Effective mass along ∇x from the ground state's density, in a tetragonal lattice with space group P4/mmm

In the infinite continuum, H = −∇² + (∇²√ρ)/√ρ has ground state √ρ, where

ρ = 1 − 0.1 C₁ + 0.7 C₂
C₁ = cos x + cos y
C₂ = cos x cos y cos z

The coordinates are the phases of the reciprocal basis vectors, in which ∇² = ∂x² + ∂y² + 0.75∂z². For small k along ∇x the lowest band is φ|k|². Bound φ = m/m*, which is also a mean-field condensate's superfluid fraction at this density.

Bounds are rounded outwards (lower ones down, upper ones up). Percentages come from the printed numbers.

For periodic u, the state √ρ exp(iκ(x + u)) has energy κ²J, where J = ⟨ρ|∇(x + u)|²⟩ is a mean over the cell. The best u is exact to order κ², so φ = min J. Term by term, 0.1 ≤ ρ ≤ 1.9, so φ ≥ 0.1. By Cauchy–Schwarz, any conserved current also gives a lower bound. A uniform one gives φ ≥ 1/⟨1/ρ⟩ ≥ 0.90, and straight streamlines (Leggett) the mean of each line's harmonic mean, φ ≥ 0.92. At fixed x, ρ averages to 1 − 0.1 cos x, so the best u(x) gives the harmonic mean of that, φ ≤ 0.995.

Any u has a residual r = ∇·ρ∇(x + u), and correcting it would lower J by exactly ⟨r (−∇·ρ∇)⁻¹ r⟩. Replacing ρ there by its extremes puts the minimum between J − R/0.1 and J − R/1.9, where R = ⟨r (−∇²)⁻¹ r⟩. These ten waves are needed, with −∇²f = tf:

wave | t | mean square
f₁ = sin x | 1 | 1/2
f₂ = sin x cos y cos z | 2.75 | 1/8
f₃ = sin x cos z | 1.75 | 1/4
f₄ = sin x cos y | 2 | 1/4
f₅ = sin 2x | 4 | 1/2
f₆ = sin 2x cos y cos z | 5.75 | 1/8
f₇ = sin x cos 2y cos z | 5.75 | 1/8
f₈ = sin 2x cos 2z | 7 | 1/4
f₉ = sin 2x cos 2y | 8 | 1/4
f₁₀ = sin 2x cos 2y cos 2z | 11 | 1/8

∇x·∇C₁ = −f₁ and ∇x·∇C₂ = −f₂. So u = 0 has r = 0.1 f₁ − 0.7 f₂ and R = 0.1²×(1/2)/1 + 0.7²×(1/8)/2.75 ≈ 0.02727, giving 0.727 ≤ φ ≤ 0.986, which gains nothing from below. Next vary u in f₁ and f₂.

−∇·(C₁∇f₁) = f₄ + f₅
−∇·(C₂∇f₁) = f₆
−∇·(C₁∇f₂) = (7/8) f₃ + (15/8) f₆ + (15/8) f₇
−∇·(C₂∇f₂) = (1/4) f₅ + (7/16) f₈ + (1/2) f₉ + (11/16) f₁₀

With coefficients c₁ and c₂, J = 1 − 0.1 c₁ + 0.175 c₂ + 0.5 c₁² + 0.34375 c₂². Near its minimum, u = 0.1 f₁ − 0.25 f₂ has J ≈ 0.9727 and
r = −0.0125 f₂ − 0.021875 f₃ + 0.01 f₄ + 0.05375 f₅ − 0.116875 f₆ − 0.046875 f₇ + 0.0765625 f₈ + 0.0875 f₉ + 0.1203125 f₁₀.
Then R ≈ 0.00141 (its largest parts being 26% from f₅, 21% from f₆ and 17% from f₉), so 0.958 ≤ φ ≤ 0.972. The best u has the symmetry of ∇x·∇ρ, and all such waves up to a cutoff give:

symmetrized waves in u | J ≤ | φ ≥ | φ ≤ | width/(1 − φ) | time
4 with t ≤ 2.75 | 0.973 | 0.958 | 0.972 | 48% | 0.9 ms
10 with t ≤ 5 | 0.9723 | 0.9618 | 0.9718 | 34% | 0.8 ms
23 with t ≤ 10 | 0.9714 | 0.9683 | 0.9712 | 10% | 0.8 ms
51 with t ≤ 17 | 0.97097 | 0.97060 | 0.97095 | 1.2% | 1 ms
113 with t ≤ 30 | 0.970910 | 0.970865 | 0.970907 | 0.14% | 2 ms
251 with t ≤ 52.75 | 0.9709012 | 0.9708967 | 0.9709010 | 0.015% | 4 ms
554 with t ≤ 90 | 0.97090028 | 0.97089993 | 0.97090026 | 0.0011% | 0.1 s

So 1.02997191 ≤ m*/m ≤ 1.02997227. Second order in ρ − 1 gives 1 − 0.02727, which is provably too high, by about 6.3% of 1 − φ. Along ∇z, φ lies in [0.9823, 0.9824], so that direction is lighter.

Changing the modulation gives:

ρ | second order | certified φ
1 − 0.05 C₁ + 0.35 C₂ | 0.9932 | [0.9930, 0.9931]
1 + 0.7 C₂ | 0.9777 | [0.9767, 0.9768]
1 − 0.1 C₁ | 0.9950 | [0.9949, 0.9950]